Testing the harmonic approximation for a quadratic-plus-cubic potential on the line

A particle on the line has H = −d²/dx² + V with V = |x|³/2 + 4x² (ħ²/2m = 1). E₀ is its lowest energy. Let C be the estimate of E₀ from the harmonic approximation at the minimum of V. Prove or refute the claim E₀ ≥ C.

Bounds are rounded outwards (lower ones down, upper ones up). Gaps and percentages come from the rounded numbers as printed.

The ground state has no node, so work among even states. By symmetry all formulas are written for x > 0.

V is least at x = 0, where V ≈ 4x², a 1-dimensional oscillator. So C = 2.

For real W(x), integrating ‖ψ′ + Wψ‖² by parts gives H = A†A + U, with A = d/dx + W and U = V + W′ − W² (W(0) = 0 leaves no boundary term). As A†A ≥ 0, E₀ ≥ inf U, and a number lies under U if the difference can be written with no negative term. With W = ax, U = x³/2 + (4 − a²)x² + a, and inf U is largest near a = 2.09. For W = 17x/8,
  W′ = 17/8 and W² = 289x²/64
  U = x³/2 − 33x²/64 + 17/8
  U − 51/25 = x³/2 − 33x²/64 + 17/200 = (1/2)x(x − 3/4)² + (15/64)(x − 3/5)² + 1/1600 ≥ 0
so E₀ ≥ 51/25 = 2.04. That exceeds C, so the claim is true here.

Upper bound. The mean energy of any trial state is at least E₀. The state ψ = e^(−a²x²/2) has ⟨xⁿ⁺²⟩/⟨xⁿ⟩ = (n + 1)/(2a²) and ⟨x⟩ = 1/(√π·a), and kinetic energy a²/2. So ⟨H⟩ = a²/2 + 1/(2√π·a³) + 2/a², which has a minimum near a = 1.46, and a = 29/20 gives E₀ ≤ 841/800 + 4000/(24389√π) + 800/841 < 2.09504.

So 2.04000 ≤ E₀ ≤ 2.09504, a gap of 2.6% of the zero-point energy. Numerically (uncertified) E₀ ≈ 2.094512. On the same scale the lower bound misses it by 2.6%, and the upper by 0.025%. C = 2 lies below the numerical E₀ by 4.5% of that scale.